Quantum bond vibrations in a C₂₆H₁₆²⁺ skeleton with six six-membered rings

In a Su–Schrieffer–Heeger model without Coulomb terms, 24 π electrons in all, each of spin ½, move on 26 carbon atoms, bonded along 1–2–3–4–5–6–7–8–9–10–1, 3–8, 5–14–13–12–11–6, 11–18–19–20–21–22–23–24–25–26–21, 12–15–16–17–18, 17–22. The one-electron matrix h has −t on each of the 31 bonds, and each t is the coordinate of its own untruncated oscillator, with the potential (t − 1)²/κ and the quantum ω. In units of an unstrained bond's hopping, κ = 0.4 and ω = 0.1. Enclose the ground energy E, counted from the free oscillators' zero-point energy.

Bounds are rounded outwards (lower ones down, upper ones up), and both terms of a bond's energy are rounded so as to lower it. The tables' gaps come from the printed numbers.

At t = 1, det(x + h) = (x² − 2)²(x²² − 27x²⁰ + 307x¹⁸ − 1926x¹⁶ + 7352x¹⁴ − 17799x¹² + 27692x¹⁰ − 27494x⁸ + 16926x⁶ − 6080x⁴ + 1128x² − 81). The occupied Hückel levels are −2.558, −2.353, −2.116, −1.778, −1.596, −1.414, −1.414, −1.192, −1.132, −0.906, −0.842, −0.559, which before rounding give −35.723. A Lewis structure that doubles 1–10, 2–3, 4–5, 6–7, 8–9, 11–18, 12–15, 13–14, 16–17, 19–20, 21–26, 22–23, at t = 1.4, gives E ≤ −12·2.4 = −28.8.

At any geometry the electrons' energy is at least −tr|X| − 2μ, with X = h − μ, and tr|X| ≤ tr(A + XA⁻¹X)/2 for every matrix A > 0. That is quadratic in the t's, so H lies above a set of softened harmonic oscillators. For μ = 0 and a diagonal A, each atom adds −A/2. A bond gains −ct², with c the mean of 1/A on its two atoms, and its ground energy is −c/(1 − κc) + (ω/2)(√(1 − κc) − 1).
A = 2, as in McClelland's bound, gives E ≥ −26·1 − 31(0.625 + 0.0053) = −45.5393. Better, take A = 1.8 on the 16 atoms with two bonds and 2.2 on the ten atoms with three bonds:
nine bonds of type 2–2: c = 5/9, 1 − κc = 7/9, energy −0.7143 − 0.006
14 bonds of type 2–3: c = 50/99, 1 − κc = 79/99, energy −0.633 − 0.0054
eight bonds of type 3–3: c = 5/11, 1 − κc = 9/11, energy −0.5556 − 0.0048
So E ≥ −(16·1.8 + 10·2.2)/2 − 9·0.7203 − 14·0.6384 − 8·0.5604 = −45.3035.

From above, relaxing the bonds to t = 1 + κp, with p the bond order, moves the levels to −3.11, −2.88, −2.60, −2.20, −1.99, −1.76, −1.73, −1.47, −1.40, −1.14, −1.04, −0.74, at an elastic cost of 4.199. From the unrounded levels, that determinant gives E ≤ −39.914, and mixing in states with one phonon and one electron–hole pair gives E ≤ −39.989 (60 ms). The unrounded levels' HOMO–LUMO gap goes from 0.127 to 0.214. The tables give upper minus lower bound relative to the upper bound's gain over Hückel, here 4.266. The choice A = |X|, with μ at the Fermi level, makes the inequality exact at one geometry. At the relaxed one its diagonal is 1.68, 1.60, 1.98, 1.51, 1.97, 1.94, 1.52, 1.98, 1.60, 1.67, 1.87, 1.96, 1.61, 1.60, 1.62, 1.64, 1.91, 1.93, 1.63, 1.62, 1.97, 1.93, 1.63, 1.67, 1.68, 1.63. The first two rows are worked above, and each later bound is a separate certificate with a full matrix A.
A | E ≥ | gap
a number | −45.5393 | 130%
by number of bonds | −45.3035 | 125%
|X| with every t ≈ 1.23 | no bound: the oscillators are unstable | undefined
|X| at the relaxed geometry | −40.452 | 11%
optimized (40 ms) | −40.332 | 8.0%

At the relaxed geometry the comparison potential touches the true one and is convex, so for classical nuclei that geometry is the global minimum (to 10⁻⁶ in energy). The optimized A leaves frequencies of 0.62 to 0.89 times ω. Against the determinant it loses 0.418, 14% of that in the potential's minimum and 86% in zero-point energy, while the phonon admixture gains 0.075. Uncertified:
bonds | Hückel p | relaxed t | mean t in the lower bound
1–2 | 0.61 | 1.24 | 1.26
1–10 | 0.68 | 1.28 | 1.26
2–3, 8–9 | 0.59 | 1.24 | 1.23
3–4, 4–5 | 0.53 | 1.21 | 1.22
3–8, 5–6 | 0.51 | 1.20 | 1.20
5–14 | 0.56 | 1.23 | 1.22
6–7 | 0.56 | 1.23 | 1.23
6–11 | 0.52 | 1.20 | 1.20
7–8, 16–17 | 0.52 | 1.20 | 1.22
9–10 | 0.60 | 1.24 | 1.26
11–12 | 0.47 | 1.19 | 1.20
11–18 | 0.50 | 1.20 | 1.19
12–13 | 0.59 | 1.24 | 1.22
12–15, 20–21 | 0.53 | 1.20 | 1.21
13–14 | 0.64 | 1.25 | 1.27
15–16 | 0.75 | 1.31 | 1.29
17–18 | 0.56 | 1.23 | 1.21
17–22 | 0.49 | 1.20 | 1.19
18–19 | 0.53 | 1.20 | 1.22
19–20 | 0.74 | 1.31 | 1.28
21–22 | 0.52 | 1.21 | 1.21
21–26 | 0.57 | 1.23 | 1.22
22–23 | 0.57 | 1.23 | 1.23
23–24 | 0.71 | 1.29 | 1.27
24–25 | 0.61 | 1.24 | 1.24
25–26 | 0.71 | 1.29 | 1.28

one change | range of relaxed t | E ≥, relaxed A | E ≥, optimized A | E ≤ | gap
ω = 0.03 | as above | −40.076 | −40.058 | −39.939 | 2.8%
ω = 0.3 | as above | −41.525 | −40.970 | −40.109 | 20%
ω = 0.5 | as above | −42.597 | −41.525 | −40.205 | 29%
ω = 1 | as above | −45.279 | −42.758 | −40.391 | 51%
κ = 0.1 | 1.05 to 1.08 | −36.914 | −36.898 | −36.792 | 9.9%
κ = 0.2 | 1.09 to 1.15 | −38.096 | −38.052 | −37.859 | 9.0%
κ = 0.3 | 1.14 to 1.23 | −39.273 | −39.195 | −38.924 | 8.5%
κ = 1.2 | 1.52 to 1.99 | unstable | −49.356 | −48.505 | 6.7%
κ = 1.5 | 1.60 to 2.26 | unstable | −52.760 | −51.709 | 6.6%